Raising a lower bound with T1 and T2 operators, a few at a time: 6 electrons in 5 orbitals of cyclopropylamine with its N–H5 and N–H6 bonds stretched to 1.40 Å

Cyclopropylamine (C₃H₇N, SMILES NC1CC1, with its heavy atoms numbered from the left), with its N–H5 and N–H6 bonds stretched from 1.01 to 1.40 Å. Bond lengths in Å: N–C2 1.43. We keep 6 electrons in 5 atom-centred combinations of RHF/cc-pVDZ orbitals, and freeze the other 26. They are 1 = sp(N→C2), 2 = sp(C2→N), 3 = sp(N→H6), 4 = s(H6), 5 = sp(N).

Let a_p and b_p remove an up and a down electron from orbital p, and E_pq = a_p†a_q + b_p†b_q. Then H = Σ h_pq E_pq + ½ Σ (pq|rs) (E_pq E_rs − δ_qr E_ps) is defined by these rounded integrals, with h_pq = h_qp and (pq|rs) = (qp|rs) = (rs|pq). Any others are set to zero. That can drop small repulsion integrals, apart from their mean field, which we add to h. With that and the rounding, this H is only a model of the active space. Energies are in millihartree.
h11 = −3476, h22 = −2358, h33 = −3315, h44 = −2096, h55 = −3232, h12 = −515, h13 = −114, h14 = −61, h15 = −179, h23 = −52, h24 = −26, h25 = −118, h34 = −172, h35 = −143, h45 = −92
(11|11) = 954, (11|22) = 538, (11|33) = 716, (11|44) = 331, (11|55) = 635, (22|22) = 801, (22|33) = 400, (22|44) = 248, (22|55) = 374, (33|33) = 821, (33|44) = 414, (33|55) = 634, (44|44) = 709, (44|55) = 321, (55|55) = 764
(12|12) = 17, (13|13) = 71, (14|14) = 3, (15|15) = 49, (23|23) = 6, (25|25) = 10, (34|34) = 12, (35|35) = 65, (45|45) = 4
(11|12) = 18, (11|13) = 12, (11|14) = 13, (11|15) = 39, (11|23) = 2, (11|24) = −4, (11|25) = −2, (11|34) = −28, (11|35) = −21, (11|45) = 10, (22|12) = 23, (22|13) = 5, (22|14) = 9, (22|15) = 25, (22|23) = −20, (22|24) = −13, (22|25) = −39, (22|34) = −5, (22|35) = −20, (22|45) = 3, (33|12) = −7, (33|13) = 35, (33|14) = 7, (33|15) = −4, (33|23) = 19, (33|25) = 16, (33|34) = −12, (33|35) = 52, (33|45) = 6, (44|13) = 25, (44|14) = −5, (44|15) = −11, (44|23) = 14, (44|25) = 4, (44|34) = 10, (44|35) = 38, (44|45) = −13, (55|12) = −11, (55|13) = −38, (55|14) = 10, (55|15) = 24, (55|23) = 12, (55|24) = −2, (55|25) = 30, (55|34) = −23, (55|35) = 17, (55|45) = 15
(12|13) = 2, (12|15) = 3, (12|23) = −3, (12|25) = −4, (12|34) = 2, (12|35) = −8, (13|14) = −7, (13|15) = −15, (13|24) = 2, (13|25) = −8, (13|34) = 7, (13|35) = 14, (13|45) = −6, (14|15) = 3, (14|35) = −5, (15|23) = −7, (15|25) = −4, (15|34) = −5, (15|35) = −21, (15|45) = 3, (23|25) = 2, (23|35) = 9, (25|35) = 6, (34|35) = 6, (35|45) = −6

E₀ is the lowest energy of this finite-basis H for 6 electrons with total spin 0. ⟨H⟩ is linear in the moments γ_pq = ⟨E_pq⟩ and Γ(pq|rs) = ⟨E_pq E_rs⟩ − δ_qr γ_ps, the spin-free one- and two-electron reduced density matrices (RDMs). As H is real, we can take the state to be real, with γ_pq = γ_qp and Γ(pq|rs) = Γ(rs|pq) = Γ(qp|sr). Minimizing ⟨H⟩ over all values of the moments that meet a chosen set of necessary conditions is a semidefinite program, and gives a lower bound (the variational 2-RDM method, or bootstrap).

Our operators are the excitations E_pq, the triplet excitations M_pq = √6 b_p†a_q, the singlet pairs S_pq = b_q a_p + b_p a_q, the triplet pairs T_pq = √6 a_q a_p, the hole pairs S† and T†, and c_p = √2 a_p and c†. The square roots only clear fractions. Averaging a state over all directions of its spin leaves γ and Γ unchanged, so we always do so, for trial states too. Then γ and Γ determine the averages of our operators' products, through ⟨a_p†a_q⟩ = γ_pq/2, ⟨a_p†b_r†b_s a_q⟩ = [2Γ(pq|rs) + Γ(ps|rq)]/6 and ⟨a_p†a_r†a_s a_q⟩ = [Γ(pq|rs) − Γ(ps|rq)]/6, and the same with a and b exchanged.

The N-representability conditions that we impose are:
- Sum rules, two for the number of electrons and one for the total spin: Σ γ_pp = 6, Σ_r Γ(pq|rr) = 5γ_pq and Σ_r Γ(pr|rq) = −γ_pq.
- The square O†O has ⟨O†O⟩ ≥ 0 for every real combination O of the operators in a chosen basis, so that their moment matrix ⟨A†B⟩ is positive semidefinite. It has a block for each type of operator, and the constant 1 counts as type E. Complete blocks give the P (S, T), Q (S†, T†) and G (E, M) conditions.

For a cubic operator O, the three-body terms cancel in the anticommutator {O†, O} = O†O + OO†, which we take as its square. So ⟨{O†, O}⟩ ≥ 0 is one more condition on the same moments (Erdahl). Cubic operators in the basis get blocks of their own, with entries ⟨{A†, B}⟩. The blocks Ec and Ma hold the products E_pq c_r (spin 1/2) and M_pq a_r (spin 3/2), and if complete they give the T2 condition. Sc and Ta hold S_pq c_r (spin 1/2) and T_pq a_r (spin 3/2), and give T1. Not all are independent, as S_pq c_r + S_qr c_p + S_rp c_q = 0. As in the T2′ condition, block Ec can also take linear operators L′ and L″, through ⟨(O + L′)†(O + L′) + (O + L″)(O + L″)†⟩ ≥ 0.

This H is small enough to diagonalize, so we do that first. To make a trial state, we take the main kets of the exact lowest state, and optimize and round their amplitudes. This trial state, which we don't normalize, gives an upper bound. In its kets, pq creates the singlet pair a_p†b_q† + a_q†b_p†, and pp creates a_p†b_p†.
ψ = 500|11 34 55⟩ + 500|12 34 55⟩ + 407|12 33 55⟩ + 376|11 33 55⟩ + 346|22 34 55⟩ + 328|11 44 55⟩ + 319|22 33 55⟩ + 283|12 44 55⟩ + 174|22 44 55⟩ − 39|11 24 55⟩ − 29|24 33 55⟩ − 25|11 23 55⟩ − 25|11 33 44⟩ − 25|14 33 55⟩ − 24|12 33 44⟩ − 21|12 33 45⟩ + 20|14 22 55⟩ + 18|13 24 55⟩ − 17|12 35 44⟩ − 16|11 22 34⟩ − 16|11 33 45⟩ − 15|11 35 44⟩ − 15|22 33 44⟩ − 14|33 44 55⟩ − 13|11 22 33⟩ + 12|11 24 33⟩ + 12|13 22 55⟩ − 12|22 33 45⟩ − 11|15 22 34⟩ − 11|22 35 44⟩ − 9|11 22 55⟩ − 9|11 25 33⟩ − 9|15 22 44⟩ − 8|11 22 44⟩ − 8|15 24 33⟩ + 8|23 44 55⟩ − 7|11 25 34⟩ + 7|13 44 55⟩ − 7|14 22 33⟩ − 6|11 23 44⟩ − 5|15 22 33⟩ + 5|15 33 44⟩ + 5|25 33 44⟩ + 4|13 22 44⟩ − 4|13 25 44⟩
Its energy is U ≈ −11763.276, and its correlation energy, counted from the determinant of its most occupied natural orbitals, is 52. The orbitals hold 1.15, 0.85, 1.11, 0.89 and 2.00 electrons. By the gap we mean U minus the lower bound, and by a gain or loss a rise or fall of the lower bound. We also use E₀ to judge our progress and decide when to stop.

We start with every linear and quadratic operator in the basis. The bound is then −11765.155.

At each step we look for single operators or small groups that would rule out the current minimizer, and shortlist them, mainly by cheap estimates that use ψ. We try each candidate by solving again, and keep the one that raises the bound most per operator. Those that we show or work through are picked afterwards: the winner, and a sample that favours large gains and violations. Choices are made before rounding, and ties or very near ties are broken arbitrarily. Gains, losses and computed bounds follow from the rounded gaps, so a very small gain or loss shows as zero. Moments, matrix entries, weights and other diagnostics are each rounded from unrounded values, so they can disagree in the last digits, or show as zero when small. Numbers are computed in floating point unless they are called proved. Proved bounds are rounded outwards, and the windows between them come from the printed numbers, as do percentages. By the minimizer we mean the optimal moments, taken near their analytic centre if they aren't unique.

The dual solution is a certificate: it writes ⟨H⟩ as the bound plus nonnegative terms, such as weighted squares. A term's slack is its value in ψ, so the slacks add up to the gap and show where the bound, or ψ, falls short. In a tight certificate, an operator's square can therefore have a large weight only if the operator nearly annihilates ψ. A certificate's split into squares isn't unique, so squares that we quote in different places can come from different splits. If a square averages to −v at the minimizer, forcing it up to zero should raise the bound by about kv²/2, where k is its stiffness. A new operator often gains more than that, since it allows other squares too. One extra solve gives the stiffness of every square: 1/k = gᵀ(∇²Φ)⁻¹g, where g is the gradient of that average with respect to the independent moments, and Φ = −μ Σ log det is the interior-point solver's barrier, summed over the blocks and scalar inequalities, at the central path's point with μ = gap/200.

Step 1. The gap is 1.879. We try 21 candidates, and show 7.
Slack in each block or other part of the certificate, leaving out any that rounds to zero: E 1.01, M 0.28, S 0.05, S† 0.24, T† 0.30.
Terms with most slack, taking at most one from each block: the square of E22 + 0.89 E11 − 0.53 E24 − 1.14 + … with weight 87 has 0.50; the square of T12† − 0.91 T34† + 0.32 T35† − 0.23 T15† + … with weight 47 has 0.22; the square of S55† + 0.52 S15† + 0.42 S11† + 0.34 S33† + … with weight 90 has 0.12.
(a) The minimizer has Γ(13|31) = −0.654 (−0.640 in ψ; coefficient 71 in ⟨H⟩, counting every term with this moment) and Γ(23|32) = −0.453 (−0.466 in ψ; coefficient 6 in ⟨H⟩). For A = M11a2, B = M31a4 and C = M32a3,
⟨{A†, A}⟩ = 3γ11 − 3Γ(11|11) − Γ(11|22) − 2Γ(12|21) = 0.004
⟨{A†, B}⟩ = −Γ(12|43) − 2Γ(13|42) = −0.0430, ⟨{B†, B}⟩ = 3γ33 − 2Γ(11|33) + Γ(11|44) − Γ(13|31) − Γ(14|41) − 2Γ(33|44) − Γ(34|43) = 1.062
⟨{A†, C}⟩ = Γ(11|33) + 2Γ(13|31) = −0.071, ⟨{B†, C}⟩ = Γ(12|43) − Γ(13|42) = 1.421, ⟨{C†, C}⟩ = 3γ33 − Γ(22|33) − 2Γ(23|32) − 3Γ(33|33) = 1.908
So O = A − 0.7B + 0.57C has ⟨{O†, O}⟩ = −0.010, against 0.011 in ψ.
Adding M11a2, M31a4 and M32a3 would give the enlarged matrix the lowest eigenvalue −0.0059, whose eigenvector's square has stiffness 11000, which suggests a gain of 0.19. They gain 0.193, though none of them helps alone.
(b) The minimizer has Γ(13|31) = −0.654 (−0.640 in ψ; coefficient 71 in ⟨H⟩). For A = S13c2, B = S23c1 and C = S11c4,
⟨{A†, A}⟩ = 4 − 2γ11 − 2γ22 − 2γ33 + Γ(11|22) + 2Γ(11|33) + 2Γ(13|31) + Γ(22|33) = 0.4972
⟨{A†, B}⟩ = −2 + γ11 + γ22 + γ33 − Γ(11|33) + Γ(12|21) − Γ(13|31) − Γ(22|33) − Γ(23|32) = 0.5642, ⟨{B†, B}⟩ = 4 − 2γ11 − 2γ22 − 2γ33 + Γ(11|22) + Γ(11|33) + 2Γ(22|33) + 2Γ(23|32) = 0.641
⟨{A†, C}⟩ = 2Γ(13|42) = −0.918, ⟨{B†, C}⟩ = −2Γ(12|43) − 2Γ(13|42) = −1.004, ⟨{C†, C}⟩ = 8 − 8γ11 − 4γ44 + 4Γ(11|11) + 4Γ(11|44) = 1.80
So O = A − 0.6B + 0.17C has ⟨{O†, O}⟩ = −0.0044, against 0.0092 in ψ.
Adding S11c4, S13c2 and S23c1 would give eigenvalue −0.0032 and stiffness 8100, so we expect 0.041. They gain 0.037, though none of them helps alone.
Gains from other candidates: M11a3, M41a2 and M41a3 → 0.001; M11a4, M12a3 and M33a4 → 0.033; M11a4 and M22a4 → 0.005; S13c2, S23c1 and S23c4 → 0.026; S13c2, S23c1 and S24c3 → 0.015.
We keep M11a2, M31a4 and M32a3. To see why M31a4 and M32a3 go together, note that (M31a4)†|12 33 55⟩ = (M32a3)†|11 34 55⟩. These kets have amplitudes 407 and 500 in ψ, so they cancel in the adjoint of M31a4 − 0.81 M32a3. Its square averages to 0.030 in ψ, against 1.1 for M31a4 alone. The new certificate has M32a3 in the square of M11a2 − 0.6 M31a4 + 0.47 M32a3, with weight 41.

Step 2. The gap is 1.686. We try 50 candidates, and show 9.
(a) The minimizer has Γ(12|21) = 0.5617 (0.5586 in ψ; coefficient 17 in ⟨H⟩) and Γ(13|31) = −0.645 (−0.640 in ψ; coefficient 71 in ⟨H⟩). For A = M11a2, B = M31a4, C = M32a3 and D = M11a3,
⟨{A†, A}⟩ = 3γ11 − 3Γ(11|11) − Γ(11|22) − 2Γ(12|21) = 0.0052
⟨{A†, B}⟩ = −Γ(12|43) − 2Γ(13|42) = −0.0332, ⟨{B†, B}⟩ = 3γ33 − 2Γ(11|33) + Γ(11|44) − Γ(13|31) − Γ(14|41) − 2Γ(33|44) − Γ(34|43) = 1.0615
⟨{A†, C}⟩ = Γ(11|33) + 2Γ(13|31) = −0.0533, ⟨{B†, C}⟩ = Γ(12|43) − Γ(13|42) = 1.4221, ⟨{C†, C}⟩ = 3γ33 − Γ(22|33) − 2Γ(23|32) − 3Γ(33|33) = 1.924
⟨{A†, D}⟩ = −Γ(11|23) − 2Γ(12|31) = −0.076, ⟨{B†, D}⟩ = −3Γ(13|43) = −0.095, ⟨{C†, D}⟩ = −Γ(11|23) − 2Γ(12|31) = −0.076, ⟨{D†, D}⟩ = 3γ11 − 3Γ(11|11) − Γ(11|33) − 2Γ(13|31) = 1.75
So O = A − 0.38B + 0.3C + 0.04D has ⟨{O†, O}⟩ = −0.0016, against 0.0030 in ψ.
Adding M11a3 would give eigenvalue −0.0014 and stiffness 110000, so we expect 0.11. It gains 0.093.
(b) The minimizer has Γ(11|44) = 1.060 (1.056 in ψ) and Γ(11|14) = 0.0069 (0.0087 in ψ; coefficient 26 in ⟨H⟩). For A = M41a2, B = M11a2 and C = M32a3,
⟨{A†, A}⟩ = 3γ44 + Γ(11|22) − 2Γ(11|44) − Γ(12|21) − Γ(14|41) − 2Γ(22|44) − Γ(24|42) = 0.0025
⟨{A†, B}⟩ = 3γ14 − 3Γ(11|14) − Γ(12|24) − 2Γ(14|22) = 0.0020, ⟨{B†, B}⟩ = 3γ11 − 3Γ(11|11) − Γ(11|22) − 2Γ(12|21) = 0.0052
⟨{A†, C}⟩ = 2Γ(13|34) + Γ(14|33) = 0.057, ⟨{B†, C}⟩ = Γ(11|33) + 2Γ(13|31) = −0.053, ⟨{C†, C}⟩ = 3γ33 − Γ(22|33) − 2Γ(23|32) − 3Γ(33|33) = 1.92
So O = A − 0.7B − 0.05C has ⟨{O†, O}⟩ = −0.0024, against 0.0041 in ψ.
Adding M41a2 would give eigenvalue −0.0033 and stiffness 10000, so we expect 0.054. It gains 0.055.
Gains from other candidates: M12a3 → 0.006; M12a3 and M21a2 → 0.045; M12a5 → 0.019; M22a3 → 0.089; M22a5 → 0.025; M23a4 → 0.003; M53a4 → 0.003.
We keep M11a3, which takes two electrons from sp(N→C2) and sp(N→H6) and puts one into sp(N→C2). The new certificate has M11a3 in the square of M11a2 − 0.4 M31a4 + 0.32 M32a3 + 0.03 M11a3, with weight 69, and its cross terms with M11a3 supply 5.2 of the coefficient 14 of Γ(13|43) in ⟨H⟩.

Step 3. The gap is 1.593. We try 48 candidates, and show 7.
The minimizer has Γ(11|44) = 1.061 (1.056 in ψ) and Γ(12|21) = 0.5609 (0.5586 in ψ; coefficient 17 in ⟨H⟩). For A = M41a2, B = M11a2, C = M31a4 and D = M32a3,
⟨{A†, A}⟩ = 3γ44 + Γ(11|22) − 2Γ(11|44) − Γ(12|21) − Γ(14|41) − 2Γ(22|44) − Γ(24|42) = 0.0024
⟨{A†, B}⟩ = 3γ14 − 3Γ(11|14) − Γ(12|24) − 2Γ(14|22) = 0.0023, ⟨{B†, B}⟩ = 3γ11 − 3Γ(11|11) − Γ(11|22) − 2Γ(12|21) = 0.0055
⟨{A†, C}⟩ = −3Γ(24|34) = 0.0366, ⟨{B†, C}⟩ = −Γ(12|43) − 2Γ(13|42) = −0.0328, ⟨{C†, C}⟩ = 3γ33 − 2Γ(11|33) + Γ(11|44) − Γ(13|31) − Γ(14|41) − 2Γ(33|44) − Γ(34|43) = 1.063
⟨{A†, D}⟩ = 2Γ(13|34) + Γ(14|33) = 0.0521, ⟨{B†, D}⟩ = Γ(11|33) + 2Γ(13|31) = −0.0508, ⟨{C†, D}⟩ = Γ(12|43) − Γ(13|42) = 1.425, ⟨{D†, D}⟩ = 3γ33 − Γ(22|33) − 2Γ(23|32) − 3Γ(33|33) = 1.926
So O = A − 0.8B + 0.45C − 0.4D has ⟨{O†, O}⟩ = −0.0050, against 0.0061 in ψ.
Adding M41a2 would give eigenvalue −0.0029 and stiffness 9200, so we expect 0.039. It gains 0.036.
Other candidates:
add | lowest eigenvector of the enlarged matrix | eigenvalue −v | eigenvector's square in ψ | k | kv²/2 | gain
M11a5 | 0.9 M11a2 − 0.3 M31a4 + 0.3 M32a3 − 0.02 M11a5 + … | −0.00065 | 0.0016 | 230000 | 0.049 | 0.051
M13a4 | 0.7 M11a2 − 0.5 M13a4 − 0.4 M31a4 + 0.4 M32a3 + … | −0.0019 | 0.0029 | 24000 | 0.043 | 0.087
M21a2, M41a3, M41a4 | 0.8 M11a2 + 0.4 M31a4 + 0.4 M41a3 − 0.2 M21a2 + … | −0.0012 | 0.0016 | 27000 | 0.019 | 0.017
M21a4 | 0.8 M11a2 − 0.5 M31a4 + 0.4 M32a3 + 0.1 M21a4 + … | −0.0012 | 0.0027 | 65000 | 0.047 | 0.072
M21a5 | 0.9 M11a2 − 0.3 M31a4 + 0.3 M32a3 + 0.02 M21a5 + … | −0.00066 | 0.0016 | 230000 | 0.050 | 0.051
M22a5 | 0.9 M11a2 − 0.3 M31a4 + 0.3 M32a3 + 0.02 M22a5 + … | −0.00065 | 0.0016 | 230000 | 0.049 | 0.050
We keep M13a4, which takes two electrons from sp(N→H6) and s(H6) and puts one into sp(N→C2).

Step 4. The gap is 1.506. We try 47 candidates, and show 6.
The minimizer has Γ(11|44) = 1.063 (1.056 in ψ). For A = M41a2, B = M11a2, C = M31a4 and D = M32a3,
⟨{A†, A}⟩ = 3γ44 + Γ(11|22) − 2Γ(11|44) − Γ(12|21) − Γ(14|41) − 2Γ(22|44) − Γ(24|42) = 0.0025
⟨{A†, B}⟩ = 3γ14 − 3Γ(11|14) − Γ(12|24) − 2Γ(14|22) = 0.0011, ⟨{B†, B}⟩ = 3γ11 − 3Γ(11|11) − Γ(11|22) − 2Γ(12|21) = 0.0056
⟨{A†, C}⟩ = −3Γ(24|34) = 0.0370, ⟨{B†, C}⟩ = −Γ(12|43) − 2Γ(13|42) = −0.0331, ⟨{C†, C}⟩ = 3γ33 − 2Γ(11|33) + Γ(11|44) − Γ(13|31) − Γ(14|41) − 2Γ(33|44) − Γ(34|43) = 1.0661
⟨{A†, D}⟩ = 2Γ(13|34) + Γ(14|33) = 0.0531, ⟨{B†, D}⟩ = Γ(11|33) + 2Γ(13|31) = −0.0504, ⟨{C†, D}⟩ = Γ(12|43) − Γ(13|42) = 1.4276, ⟨{D†, D}⟩ = 3γ33 − Γ(22|33) − 2Γ(23|32) − 3Γ(33|33) = 1.926
So O = A − 0.7B + 0.5C − 0.4D has ⟨{O†, O}⟩ = −0.0032, against 0.0055 in ψ.
Adding M41a2 would give eigenvalue −0.0020 and stiffness 8500, so we expect 0.017. It gains 0.018.
Other candidates:
add | eigenvector | −v | in ψ | k | kv²/2 | gain
M12a4, M21a4, M22a4 | 0.6 M21a4 + 0.5 M11a2 + 0.5 M12a4 − 0.3 M31a4 + … | −0.0030 | 0.0016 | 9800 | 0.044 | 0.101
M12a5 | 0.9 M11a2 − 0.3 M31a4 + 0.3 M32a3 − 0.025 M12a5 + … | −0.00050 | 0.0015 | 290000 | 0.036 | 0.042
M21a5 | 0.9 M11a2 − 0.3 M31a4 + 0.3 M32a3 + 0.019 M21a5 + … | −0.00063 | 0.0015 | 260000 | 0.052 | 0.055
M22a5 | 0.9 M11a2 − 0.3 M31a4 + 0.3 M32a3 + 0.019 M22a5 + … | −0.00061 | 0.0014 | 260000 | 0.048 | 0.053
M42a4 | 0.9 M11a2 − 0.3 M31a4 − 0.2 M13a4 − 0.1 M42a4 + … | −0.00010 | 0.0020 | 450000 | 0.002 | 0.005
We keep M21a5, which takes two electrons from sp(N→C2) and sp(N) and puts one into sp(C2→N).

Step 5. The gap is 1.451. We try 50 candidates, and show 9.
add | eigenvector | −v | in ψ | k | kv²/2 | gain
M11a4 | 0.9 M11a2 − 0.3 M31a4 + 0.3 M32a3 − 0.01 M11a4 + … | −0.00016 | 0.0014 | 490000 | 0.006 | 0.012
M12a3 | 0.9 M11a2 − 0.3 M31a4 − 0.3 M13a4 − 0.014 M12a3 + … | −0.00024 | 0.0014 | 440000 | 0.013 | 0.020
M12a3, M12a4 | 0.8 M11a2 − 0.5 M31a4 + 0.4 M32a3 + 0.07 M11a3 + … | −0.00064 | 0.0021 | 48000 | 0.010 | 0.034
M12a3, M21a2 | 0.7 M11a2 + 0.4 M21a2 − 0.4 M31a4 + 0.3 M32a3 + … | −0.00073 | 0.0018 | 47000 | 0.013 | 0.035
M12a4, M21a4, M22a4 | 0.6 M21a4 + 0.5 M11a2 + 0.5 M12a4 − 0.3 M31a4 + … | −0.0032 | 0.0015 | 10000 | 0.051 | 0.115
M21a4 | 0.8 M11a2 − 0.5 M31a4 + 0.4 M32a3 + 0.1 M21a4 + … | −0.0010 | 0.0028 | 28000 | 0.014 | 0.041
M31a3, M41a3 | 0.8 M11a2 + 0.4 M41a3 − 0.4 M13a4 + 0.3 M31a4 + … | −0.0029 | 0.0022 | 17000 | 0.071 | 0.079
M41a2 | 0.7 M41a2 − 0.6 M11a2 + 0.3 M31a4 − 0.3 M32a3 + … | −0.0023 | 0.0023 | 8800 | 0.023 | 0.023
M51a5 | 0.8 M11a2 − 0.4 M31a4 + 0.3 M32a3 − 0.1 M51a5 + … | −0.00012 | 0.0016 | 390000 | 0.003 | 0.008
We keep M21a4, which takes two electrons from sp(N→C2) and s(H6) and puts one into sp(C2→N).

Step 6. The gap is 1.410. We try 55 candidates, and show 8.
add | eigenvector | −v | in ψ | k | kv²/2 | gain
M12a3, M21a2 | 0.7 M11a2 + 0.5 M21a2 − 0.4 M31a4 + 0.3 M32a3 + … | −0.00074 | 0.0018 | 39000 | 0.011 | 0.028
M12a4 | 0.9 M11a2 − 0.3 M31a4 − 0.3 M13a4 + 0.04 M12a4 + … | −0.00021 | 0.0013 | 220000 | 0.005 | 0.011
M12a4, M22a4 | 0.7 M21a4 + 0.5 M12a4 + 0.4 M11a2 + 0.2 M11a3 + … | −0.0030 | 0.0012 | 10000 | 0.045 | 0.074
M21a2, M41a3, M42a3 | 0.5 M31a4 + 0.5 M11a2 − 0.5 M13a4 + 0.4 M41a3 + … | −0.0041 | 0.0022 | 11000 | 0.092 | 0.090
M41a2 | 0.8 M41a2 − 0.5 M11a2 + 0.3 M31a4 − 0.2 M32a3 + … | −0.0024 | 0.0021 | 9100 | 0.026 | 0.025
M41a3, M42a3 | 0.6 M11a2 + 0.5 M31a4 − 0.4 M13a4 + 0.4 M41a3 + … | −0.0033 | 0.0025 | 12000 | 0.065 | 0.067
M51a2 | 0.9 M11a2 − 0.3 M31a4 + 0.2 M32a3 − 0.2 M51a2 + … | −0.00020 | 0.0012 | 78000 | 0.002 | 0.005
M52a5 | 0.8 M11a2 − 0.3 M31a4 + 0.3 M52a5 + 0.3 M32a3 + … | −0.00052 | 0.0013 | 75000 | 0.010 | 0.026
We keep M12a4 and M22a4. The new certificate has M22a4 in the square of M21a4 + 0.78 M12a4 + 0.26 M11a3 − 0.24 M22a4 + 0.16 M11a2 + …, with weight 32, and its cross terms with M22a4 supply −2.5 of the coefficient −8 of Γ(11|24) in ⟨H⟩.

Step 7. The gap is 1.336. We try 55 candidates, and show 4.
Gains from some candidates: M11a4 → 0.038; M31a3 → 0.012; M31a3 and M41a3 → 0.066; M42a4 → 0.014.
A larger group can help where its members can't. So when progress is slow, we may also add many of a block's operators at once, and repeatedly drop those that the certificate needs least. Of the groups along the way that are small enough for one step (never over 14) and keep over 15% of the gain that the pruning starts with, we take the one that gains most per operator. Blocks that are hardly violated or lack fewer than four operators are left out. A dash means that the operators added gain too little to be worth pruning, or that pruning left no such group. In block Ec the pruning starts from only 64 of the missing operators.
block | lowest eigenvalue if complete | missing operators | gain from all | group left by pruning | its gain | per operator
Ec | −0.0089 | 135 | 1.296 | – | – | –
Ma | −0.0087 | 41 | 1.155 | M12a3, M21a2, M21a3, M31a2, M32a4, M41a2, M41a3, M41a5, M42a3, M42a5, M51a2, M51a3, M51a4 | 0.527 | 0.041
Sc | −0.011 | 50 | 0.863 | S11c2, S14c2, S22c1, S22c3, S22c5, S24c1, S33c1, S33c4, S34c5, S44c2, S44c3, S55c1, S55c2, S55c4 | 0.217 | 0.016
We keep M12a3, M21a2, M21a3, M31a2, M32a4, M41a2, M41a3, M41a5, M42a3, M42a5, M51a2, M51a3 and M51a4.

Step 8. The gap is 0.809. We try 33 candidates, and show 9.
Slack by part: E 0.25, M 0.06, S 0.05, S† 0.09, T† 0.09, Ma 0.27.
Terms with most slack: the square of M11a2 − 0.86 M41a2 − 0.64 M31a4 + 0.52 M32a3 + … with weight 36 has 0.14; the square of E44 − 0.98 E11 + 0.83 E12 + 0.82 E22 + … with weight 77 has 0.10; the square of S55† + 0.49 S35† + 0.4 S25† + 0.32 S15† + … with weight 132 has 0.06.
add | eigenvector | −v | in ψ | k | kv²/2 | gain
M31a3, M52a3, M54a5 | 0.4 M21a4 + 0.4 M42a3 + 0.4 M54a5 + 0.4 M12a4 + … | −0.0020 | 0.00090 | 32000 | 0.064 | 0.130
M33a4, M34a5, M53a4 | 0.6 M33a4 − 0.5 M53a4 + 0.3 M31a4 − 0.3 M31a2 + … | −0.0019 | 0.00064 | 33000 | 0.060 | 0.158
M41a4 | 0.6 M42a3 − 0.4 M51a2 + 0.4 M21a4 − 0.3 M41a4 + … | −0.0012 | 0.00062 | 28000 | 0.020 | 0.040
M42a4 | 0.4 M32a3 + 0.4 M42a4 + 0.4 M51a2 − 0.3 M21a2 + … | −0.0010 | 0.00069 | 63000 | 0.032 | 0.047
M43a4 | 0.4 M43a4 − 0.4 M41a2 − 0.4 M12a3 − 0.3 M21a3 + … | −0.00075 | 0.00076 | 31000 | 0.009 | 0.026
M52a3 | 0.5 M11a2 − 0.4 M31a4 − 0.4 M21a4 − 0.1 M52a3 + … | −0.00078 | 0.00057 | 99000 | 0.030 | 0.040
M52a3, M54a5 | 0.4 M21a4 + 0.4 M54a5 + 0.4 M12a4 − 0.3 M11a2 + … | −0.0014 | 0.00088 | 55000 | 0.054 | 0.088
M52a4 | 0.6 M11a2 + 0.4 M12a3 + 0.3 M21a3 + 0.1 M52a4 + … | −0.00046 | 0.00056 | 220000 | 0.023 | 0.023
M52a5 | 0.6 M52a5 − 0.4 M51a2 + 0.3 M21a2 + 0.3 M31a2 + … | −0.0016 | 0.00091 | 26000 | 0.033 | 0.047
We keep M33a4, M34a5 and M53a4. Note that M53a4|12 33 44⟩ = M34a5|12 44 55⟩. These kets have amplitudes −24 and 283 in ψ, so they cancel in M53a4 + 0.085 M34a5. Its square averages to 0.0077 in ψ, against 0.013 for M53a4 alone.

Step 9. The gap is 0.651. We try 30 candidates, and show 6.
add | eigenvector | −v | in ψ | k | kv²/2 | gain
M22a5 | 0.4 M51a2 − 0.4 M12a3 − 0.3 M31a2 − 0.1 M22a5 + … | −0.00029 | 0.00056 | 230000 | 0.010 | 0.016
M23a4 | 0.5 M21a4 + 0.4 M12a4 + 0.4 M13a4 + 0.4 M23a4 + … | −0.00057 | 0.00062 | 77000 | 0.013 | 0.029
M23a5 | 0.5 M53a4 − 0.4 M33a4 − 0.4 M11a2 + 0.007 M23a5 + … | −0.000076 | 0.00039 | 800000 | 0.002 | 0.007
M41a4 | 0.6 M42a3 − 0.4 M51a2 + 0.3 M21a4 − 0.3 M41a4 + … | −0.0015 | 0.00045 | 42000 | 0.047 | 0.089
M52a3 | 0.5 M11a2 + 0.4 M51a2 − 0.3 M21a4 − 0.2 M52a3 + … | −0.00074 | 0.00062 | 93000 | 0.025 | 0.028
M52a5 | 0.6 M52a5 − 0.4 M51a2 + 0.3 M11a2 + 0.3 M21a2 + … | −0.0015 | 0.00063 | 35000 | 0.039 | 0.061
We keep M41a4, which takes two electrons from sp(N→C2) and s(H6) and puts one into s(H6). Note that M42a3|12 33 55⟩ = M41a4|11 34 55⟩. These kets have amplitudes 407 and 500 in ψ, so they cancel in M42a3 − 0.81 M41a4. Its square averages to 0.029 in ψ, against 1.1 for M42a3 alone. The new certificate has M41a4 in the square of M42a3 + 0.71 M21a4 + 0.52 M12a4 − 0.36 M41a4 + …, with weight 38.

Step 10. The gap is 0.562. We try 29 candidates, and show 7.
Slack by part: E 0.17, M 0.06, S 0.03, S† 0.09, T† 0.05, Ma 0.16.
add | eigenvector | −v | in ψ | k | kv²/2 | gain
M11a4, M52a3, M54a5 | 0.4 M21a4 + 0.4 M54a5 + 0.4 M12a4 + 0.4 M11a4 + … | −0.0017 | 0.00086 | 30000 | 0.043 | 0.074
M12a5 | 0.5 M51a2 + 0.5 M53a4 − 0.4 M21a2 + 0.1 M12a5 + … | −0.00042 | 0.00051 | 95000 | 0.008 | 0.018
M22a5 | 0.5 M12a3 − 0.4 M51a2 + 0.3 M21a3 + 0.2 M22a5 + … | −0.00037 | 0.00058 | 190000 | 0.013 | 0.023
M42a4 | 0.5 M11a2 − 0.4 M51a2 + 0.4 M21a2 − 0.4 M42a4 + … | −0.00081 | 0.00042 | 110000 | 0.036 | 0.064
M43a4 | 0.6 M43a4 − 0.5 M12a3 − 0.4 M21a3 + 0.2 M33a4 + … | −0.0010 | 0.00057 | 31000 | 0.016 | 0.028
M52a5 | 0.6 M52a5 − 0.4 M51a2 + 0.4 M11a2 + 0.4 M21a2 + … | −0.0014 | 0.00057 | 41000 | 0.040 | 0.064
M54a5 | 0.5 M54a5 + 0.4 M21a4 − 0.3 M33a4 + 0.3 M12a4 + … | −0.00071 | 0.00071 | 93000 | 0.023 | 0.044
We keep M42a4, which takes two electrons from sp(C2→N) and s(H6) and puts one into s(H6). The new certificate has M42a4 in the square of M11a2 − 0.32 M51a2 − 0.31 M42a4 + 0.26 M21a2 + …, with weight 116.

Step 11. The gap is 0.498. We try 27 candidates, and show 6.
Terms with most slack: the square of E11 − 0.9 E44 − 0.87 E12 − 0.85 E22 + … with weight 71 has 0.09; the square of M31a2 + 0.59 M21a2 − 0.53 M41a2 − 0.5 M42a3 + … with weight 44 has 0.06; the square of S12 − 0.66 S22 − 0.53 S11 + 0.31 S13 + … with weight 66 has 0.032.
add | eigenvector | −v | in ψ | k | kv²/2 | gain
M11a5, M12a5 | 0.5 M11a5 − 0.5 M53a4 + 0.3 M21a4 − 0.3 M12a5 + … | −0.0014 | 0.00061 | 41000 | 0.040 | 0.081
M22a3 | 0.5 M22a3 − 0.4 M12a3 − 0.3 M21a3 + 0.3 M11a3 + … | −0.00032 | 0.00058 | 77000 | 0.004 | 0.009
M22a5 | 0.4 M12a3 + 0.3 M21a3 − 0.3 M51a2 + 0.2 M22a5 + … | −0.00042 | 0.00048 | 210000 | 0.019 | 0.030
M32a5 | 0.5 M31a4 − 0.4 M21a2 + 0.4 M42a4 − 0.1 M32a5 + … | −0.00061 | 0.00044 | 59000 | 0.011 | 0.021
M43a4 | 0.6 M43a4 − 0.4 M12a3 − 0.3 M21a3 − 0.2 M42a3 + … | −0.00065 | 0.00054 | 28000 | 0.006 | 0.014
M43a5 | 0.6 M42a3 + 0.5 M33a4 + 0.3 M32a4 + 0.1 M43a5 + … | −0.00036 | 0.00077 | 140000 | 0.009 | 0.014
We keep M11a5 and M12a5. Note that M11a5|12 34 55⟩ = −M21a5|11 34 55⟩. These kets have amplitudes 500 and 500 in ψ, so they cancel in M11a5 + M21a5. Its square averages to 0.021 in ψ, against 1.7 for M11a5 alone. The new certificate has M11a5 in the square of M11a2 − 0.76 M53a4 − 0.48 M51a2 + 0.41 M11a5 + …, with weight 53.

Step 12. The gap is 0.417. We try 25 candidates, and show 9.
Slack by part: E 0.114, M 0.037, S 0.031, S† 0.074, T† 0.018, Ma 0.143.
add | eigenvector | −v | in ψ | k | kv²/2 | gain
M22a3, M33a5, M43a5 | 0.5 M51a2 − 0.4 M22a3 − 0.3 M33a5 + 0.3 M34a5 + … | −0.0012 | 0.00047 | 73000 | 0.053 | 0.072
M31a3 | 0.5 M21a2 + 0.4 M11a2 − 0.3 M31a4 + 0.3 M31a3 + … | −0.00033 | 0.00015 | 360000 | 0.020 | 0.022
M31a5 | 0.5 M31a4 + 0.4 M42a4 − 0.4 M21a2 − 0.07 M31a5 + … | −0.00031 | 0.00020 | 160000 | 0.008 | 0.015
M43a4 | 0.7 M43a4 − 0.3 M12a3 − 0.3 M21a3 + 0.2 M13a4 + … | −0.00055 | 0.00057 | 34000 | 0.005 | 0.009
M43a5, M44a5 | 0.4 M51a2 − 0.4 M12a3 + 0.3 M44a5 − 0.3 M43a5 + … | −0.00088 | 0.00034 | 87000 | 0.034 | 0.040
M44a5 | 0.5 M42a3 + 0.4 M51a2 + 0.3 M33a4 + 0.1 M44a5 + … | −0.00019 | 0.00078 | 100000 | 0.002 | 0.003
M52a3 | 0.5 M51a2 + 0.3 M41a2 − 0.3 M12a4 − 0.1 M52a3 + … | −0.00052 | 0.0010 | 86000 | 0.012 | 0.015
M53a5 | 0.4 M53a5 + 0.4 M31a2 − 0.4 M51a2 − 0.3 M11a2 + … | −0.00034 | 0.0010 | 130000 | 0.008 | 0.019
M54a5 | 0.4 M42a3 + 0.4 M54a5 − 0.3 M31a2 − 0.3 M33a4 + … | −0.00015 | 0.00044 | 390000 | 0.004 | 0.007
We keep M22a3, M33a5 and M43a5. Note that M34a5|12 44 55⟩ = M33a5|12 34 55⟩. These kets have amplitudes 283 and 500 in ψ, so they cancel in M34a5 − 0.57 M33a5. Its square averages to 0.012 in ψ, against 0.70 for M34a5 alone. The new certificate has M33a5 in the square of M51a2 − 0.72 M33a5 + 0.66 M34a5 + 0.25 M12a3 + …, with weight 26, and its cross terms with M33a5 supply −9.5 of the coefficient −16 of Γ(12|53) in ⟨H⟩.

Step 13. The gap is 0.345. We try 22 candidates, and show 7.
Terms with most slack: the square of E22 + 0.9 E12 − 0.88 E11 + 0.84 E44 + … with weight 80 has 0.07; the square of M31a2 + 0.83 M53a4 − 0.74 M33a4 − 0.73 M41a2 + … with weight 34 has 0.06.
add | eigenvector | −v | in ψ | k | kv²/2 | gain
M11a4 | 0.4 M42a3 − 0.4 M31a2 + 0.3 M11a4 − 0.3 M22a3 + … | −0.00010 | 0.00045 | 360000 | 0.002 | 0.004
M32a5 | 0.6 M31a4 − 0.3 M21a2 + 0.3 M41a3 − 0.09 M32a5 + … | −0.00044 | 0.00016 | 150000 | 0.015 | 0.026
M22a5 | 0.4 M12a3 − 0.4 M51a2 + 0.3 M33a5 + 0.3 M22a5 + … | −0.00044 | 0.00026 | 230000 | 0.022 | 0.026
M23a5 | 0.4 M21a2 + 0.4 M31a2 − 0.3 M31a4 + 0.014 M23a5 + … | −0.00017 | 0.00024 | 550000 | 0.008 | 0.010
M44a5 | 0.4 M51a2 − 0.4 M12a3 − 0.3 M43a5 + 0.3 M44a5 + … | −0.00049 | 0.00029 | 210000 | 0.025 | 0.026
M52a3, M52a4 | 0.5 M51a2 − 0.4 M31a4 − 0.3 M12a3 − 0.2 M33a5 + … | −0.0010 | 0.00053 | 65000 | 0.033 | 0.046
M53a5 | 0.4 M33a4 − 0.4 M53a5 + 0.4 M42a3 + 0.3 M11a3 + … | −0.00011 | 0.00023 | 380000 | 0.002 | 0.006
We keep M32a5, which takes two electrons from sp(C2→N) and sp(N) and puts one into sp(N→H6).

Step 14. The gap is 0.319. We try 20 candidates, and show 8.
add | eigenvector | −v | in ψ | k | kv²/2 | gain
M11a4 | 0.4 M42a3 + 0.3 M22a4 + 0.3 M51a2 + 0.3 M11a4 + … | −0.000095 | 0.00029 | 430000 | 0.002 | 0.005
M13a5 | 0.4 M31a2 + 0.4 M21a2 − 0.3 M42a3 − 0.016 M13a5 + … | −0.00015 | 0.00010 | 750000 | 0.008 | 0.011
M14a5 | 0.3 M21a2 − 0.3 M42a3 + 0.3 M31a2 − 0.021 M14a5 + … | −0.00021 | 0.000081 | 620000 | 0.014 | 0.015
M23a5, M52a3, M52a4 | 0.5 M51a2 − 0.3 M52a3 − 0.3 M51a3 − 0.3 M12a3 + … | −0.0012 | 0.00064 | 44000 | 0.032 | 0.058
M44a5 | 0.4 M51a2 − 0.3 M43a5 − 0.3 M12a3 + 0.3 M44a5 + … | −0.00037 | 0.00025 | 200000 | 0.014 | 0.019
M52a3 | 0.6 M51a2 − 0.4 M21a4 − 0.3 M12a4 − 0.2 M52a3 + … | −0.00047 | 0.00050 | 110000 | 0.012 | 0.021
M52a3, M52a4 | 0.5 M51a2 − 0.3 M52a3 − 0.2 M51a3 − 0.2 M12a3 + … | −0.0011 | 0.00070 | 45000 | 0.027 | 0.045
M53a5 | 0.4 M53a5 − 0.4 M33a4 − 0.3 M42a3 + 0.3 M31a2 + … | −0.000081 | 0.00026 | 300000 | 0.001 | 0.003
We keep M52a3 and M52a4.

In tables, O combines the new operators, and perhaps some already in the basis, so that its square has a negative average at the minimizer.

Steps 15 to 21, showing only what we keep:
step | gap | add | O | ⟨{O†, O}⟩ | in ψ | gain
15 | 0.274 | M14a5 | (no short one found with round coefficients and a sizeable violation) | – | – | 0.017
16 | 0.257 | M22a5 | (no short one found with round coefficients and a sizeable violation) | – | – | 0.019
17 | 0.238 | M23a5, M24a5, M54a5 | (no short one found with round coefficients and a sizeable violation) | – | – | 0.031
18 | 0.207 | M23a4 | (no short one found with round coefficients and a sizeable violation) | – | – | 0.010
19 | 0.197 | M43a4 | (no short one found with round coefficients and a sizeable violation) | – | – | 0.006
20 | 0.191 | M13a5 | (no short one found with round coefficients and a sizeable violation) | – | – | 0.005
21 | 0.186 | M31a5 | (no short one found with round coefficients and a sizeable violation) | – | – | 0.004

At steps 1 and 21 we also tried adding many operators at once and pruning them, but got no better small group. With 44 operators added, the bound is −11763.458 and the gap is 0.182. We stop here, after trying one more step and undoing it, because its best candidate, M31a3, would gain only 0.001. Adding many operators at once and pruning them gives no better small group.

To judge what completing one block would gain, we can add up kv²/2 over the negative eigenvectors that it would have at the last minimizer:
block | lowest eigenvalue | Σ kv²/2 | gain
Ec | −0.0013 | 0.16 | 0.144
Ma | −0.000051 | <0.001 | 0.001
Sc | −0.00070 | 0.042 | 0.029
Ta | 0.0001 | 0 | 0.000
Completing every cubic block would leave a gap of 0.037.

The sum-of-squares certificate for the conditions that we chose, rounded to rational numbers and verified in exact arithmetic, proves E₀ ≥ −11763.459. These are some of its main squares:
weight | operator | slack
128 | M33a4 − 0.34 M11a2 + 0.32 M43a4 − 0.31 M31a2 + … | 0.015
70 | M53a4 + 0.58 M51a2 + 0.35 M31a2 − 0.35 M11a2 + … | 0.009
64 | M54a5 − 0.61 M11a2 + 0.43 M31a2 + 0.41 M42a3 + … | 0.010
38 | M51a2 − 0.7 M33a5 + 0.53 M34a5 + 0.51 M32a3 + … | 0.015
35 | M21a4 + 0.82 M12a4 − 0.69 M12a3 − 0.55 M21a3 + … | 0.011
29 | M31a2 + 0.38 M41a2 + 0.21 M42a3 − 0.19 M31a5 + … | 0.005

With the trial state, we have proved −11763.459 ≤ E₀ ≤ −11763.276, a window of 0.183, or 0.35% of ψ's correlation energy. Our earlier diagonalization gave E₀ ≈ −11763.304, so the lower bound is off by 0.155 and the upper by 0.028.